The saturation field of the spin-(½, 1) Heisenberg sawtooth chain

Each cell n ∈ ℤ has spins aₙ and bₙ of lengths ½ and 1 (ħ = 1), and

H = H₀ − h Sᶻ_total, with H₀ = Σₙ [aₙ·bₙ + bₙ·aₙ₊₁ + 0.5 aₙ·aₙ₊₁].

Bracket h_sat, the least h at which the polarized state is a ground state.

Upper bounds are rounded up, after adding a tiny safety margin.

The polarized state has ⟨H₀⟩ = 2 × 1/2 + 0.5 × 1/4 = 1.125 per cell. A magnon (one spin lowered by a step) of momentum k costs an eigenvalue of h + T, where the Hermitian matrix T has

T_aa = −2.5 + 0.5 cos k, T_bb = −1, T_ab = 0.5√2 (1 + e^(−ik)).

With u = cos k, det(h + T) = (h − 3)(h + 0.5u − 0.5). The largest root in h is the same at every k (a flat band). Below it a magnon lowers the energy, so h_sat ≥ h₁ = 3.

For each spin let ν = s − Sᶻ and β = S⁺/√(2s). Then, summing the quadratic form over sites, H = const + β†(h + T)β + V, with

V = Σₙ [ν(aₙ)ν(bₙ) + ν(bₙ)ν(aₙ₊₁) + 0.5 ν(aₙ)ν(aₙ₊₁) + (h − 1) ν(bₙ)(ν(bₙ) − 1)/2].

At h = 3, with |A|² = A†A, β†(h + T)β = Σₙ [(1/4) |a⁺ₙ + 2b⁺ₙ + a⁺ₙ₊₁|²]. Every part is nonnegative at h₁, so h_sat = h₁ exactly.

For comparison, H is the sum of the translates of

K = a₁·b₁ + b₁·a₂ + (1/2) a₁·a₂ − h[(1/2) (aᶻ₁ + aᶻ₂) + bᶻ₁],

whose polarized state lies below all its states with 1, 2, 3 and 4 magnons beyond h ≈ 3.00000, 2.434, 0.900 and 0.000, so h_sat ≤ 3.00001.

With coupling g on aₙ·aₙ₊₁, the cluster b₁…b₃ confirms each h₁ as h_sat to 0.00001:

g | h₁ | reached at
−0.5 | 3 | k = 0
0.25 | 3 | k = 0
0.75 | 3.5 | k = π
1 | 4 | k = π
1.5 | 5 | k = π
2 | 6 | k = π